Eight neutrons in the 0j15/2 shell with a schematic force: bounds on the lowest I = 20 level

Eight neutrons occupy one j = 15/2 orbit, a finite basis of 16 states. In MeV,
H = n₂ + 2 n₄ − n₆ + 3 n₈ + 3 n₁₀ − 2 n₁₂ − 3 n₁₄,
where n_J counts the pairs of angular momentum J = 0, 2, …, 14. Bound E, the lowest of the 15 levels with total spin I = 20.

Bounds are rounded outwards (lower ones down, upper ones up), and the certificate's collected terms down. Gaps and percentages come from the printed numbers.

⟨H⟩ depends only on the mean n_J ≥ 0, so minimizing it under any conditions that every state obeys bounds E from below. There are 8·7/2 = 28 pairs, so E ≥ 28·(−3) = −84. Written as a sum over pairs, I² fixes X = 6 n₂ + 20 n₄ + 42 n₆ + 72 n₈ + 110 n₁₀ + 156 n₁₂ + 210 n₁₄ at I(I + 1) + 8·6·j(j + 1) = 420 + 3060 = 3480. These sum rules give −55.43, at n₆ = 100/7 and n₁₄ = 96/7.

The square of the rank-k multipole operator (k = 2, …, 15) can't be negative. Recoupled into pairs, it is G_k = 8 + 2 Σ R_k(J) n_J ≥ 0, with R_k(J) = −16{15/2 15/2 J; 15/2 15/2 k} (a 6j symbol). With v particles unpaired (the seniority), the quasi-spin Casimir gives n₀ = (8 − v)(10 − v)/32. The levels divide into 2 with v = 4, 7 with v = 6 and 6 with v = 8, so n₀ ≤ 3/4.

Of these 15 inequalities the minimum violates five. Each step imposes the violated one that raises the bound most. Only the closest runners-up are named, and bounds come from the unrounded minima.
1. G₇ ≈ 8 − 2 n₀ + 0.0706 n₂ + 0.7365 n₄ − 0.6279 n₆ + 0.0953 n₈ + 0.3192 n₁₀ − 0.4519 n₁₂ − 0.3395 n₁₄ is −5.63 there. Imposing G₇ ≥ 0 gives E ≥ −44.45, at n₄ ≈ 4.01, n₆ ≈ 9.75 and n₁₄ ≈ 14.24. In its place, G₁₃ (which was −2.8) would give −52.20, G₄ (which was −17) would give −52.39 and G₁₄ (which was −0.82) would give −55.29.
2. G₄ = 8 + (529074 n₀ + 297882 n₂ − 57214 n₄ − 233478 n₆ − 82278 n₈ + 179010 n₁₀ + 85722 n₁₂ − 248430 n₁₄)/264537 is −14.8 there. Imposing G₄ ≥ 0 gives E ≥ −42.97, at n₂ ≈ 7.45, n₆ ≈ 4.56, n₁₂ ≈ 2.09 and n₁₄ ≈ 13.89. In its place, G₆ (which was −3.6) would give −43.99 and G₁₄ (which was −1.8) would give −44.31.
3. G₃ = 8 − (881790 n₀ + 642694 n₂ + 194470 n₄ − 236642 n₆ − 400722 n₈ − 164970 n₁₀ + 294294 n₁₂ + 248430 n₁₄)/440895 is −9.6 there. Imposing G₃ ≥ 0 gives E ≥ −35.41, at n₄ ≈ 3.24, n₆ ≈ 6.37, n₁₀ ≈ 1.55, n₁₂ ≈ 10.36 and n₁₄ ≈ 6.48. In its place, G₁₀ (which was −2.6) would give −41.77.
Now all 15 hold. For a certificate, subtract the conditions with rounded multipliers, collect terms, and give all 28 pairs the lowest coefficient:
H ≥ H − 3.058 G₇ − 1.075 G₄ − 2.013 G₃ + 0.003611 (X − 3480)
≥ −61.7343 + 7.9920 n₀ + 2.5296 n₂ + 0.9403 n₄ + 0.9400 n₆ + 1.4733 n₈ + 0.9404 n₁₀ + 0.9405 n₁₂ + 0.9402 n₁₄
≥ −61.7343 + 28·0.9400 ≥ −35.42. The unrounded certificate, which isn't printed, proves the stronger −35.41.
Leaving out one group at a time, the linear program falls to −50.66 without the odd-rank G_k and to −44.45 without the even-rank G_k, and can spare seniority.

Trial states in this sector bound E from above. One of greatest G₂, with n_J ≈ 0.12, 1.85, 2.00, 3.24, 3.12, 3.53, 5.38, 8.77, gives E ≤ −14.52. The best I = 20 vector in 63 determinants (40 ms), with n_J ≈ 0.21, 1.48, 1.83, 3.83, 2.91, 3.64, 5.51, 8.59, gives E ≤ −15.83. The best vector's excess of 19.59 MeV over −35.42 comes from the certificate's terms (multiplier times value in the unrounded state), led by 3.058·2.66 for G₇ (42%), 2.013·2.16 for G₃ (22%), 1.5896·1.48 for n₂ (12%), 1.075·1.59 for G₄ (9%) and 0.5333·2.91 for n₈ (8%).

For O of the form a†a†a† (T1) or a†a†a (T2), the three-body terms of O†O + OO† ≥ 0 cancel, which leaves 40 matrix conditions on the n_J, of size ≤ 8. Step 3 violates 29, above all T2 at rank 1/2. That one implies −107 n₀ + 11 n₂ + 78 n₄ − 21 n₆ + 66 n₈ + 67 n₁₀ − 47 n₁₂ − 18 n₁₄ ≥ 0, where step 3 has −381, and this cut alone gives −23.95. With all 40, a minimum (uncertified) has n_J ≈ 0.23, 1.54, 1.82, 4.17, 2.53, 3.36, 5.69, 8.67.
conditions | E ≥ | gap | time
sum rules | −55.43 | 309% | <1 ms
linear program | −35.41 | 153% | 2 ms
+ T1 | −21.26 | 42% | 30 ms
+ T2 | −18.71 | 23% | 80 ms
Gaps to the upper bound are shares of the 12.80 MeV of binding below −3.03, the mean energy of all states. So −18.71 ≤ E ≤ −15.83 MeV, with the lower bound from the T2 row, whose own certificate isn't printed.

Adding ⟨H⟩ ≤ −15.83 and extremizing each n_J encloses its mean in the true lowest state.
J | linear program | + T1, T2
0 | 0.00 to 0.75 | 0.00 to 0.75
2 | 0.00 to 3.83 | 0.33 to 2.52
4 | 0.00 to 5.96 | 0.93 to 3.23
6 | 1.41 to 7.45 | 3.18 to 4.78
8 | 0.00 to 7.64 | 1.99 to 3.71
10 | 0.00 to 7.52 | 2.99 to 4.54
12 | 1.69 to 13.01 | 4.92 to 9.01
14 | 4.11 to 10.95 | 6.14 to 8.98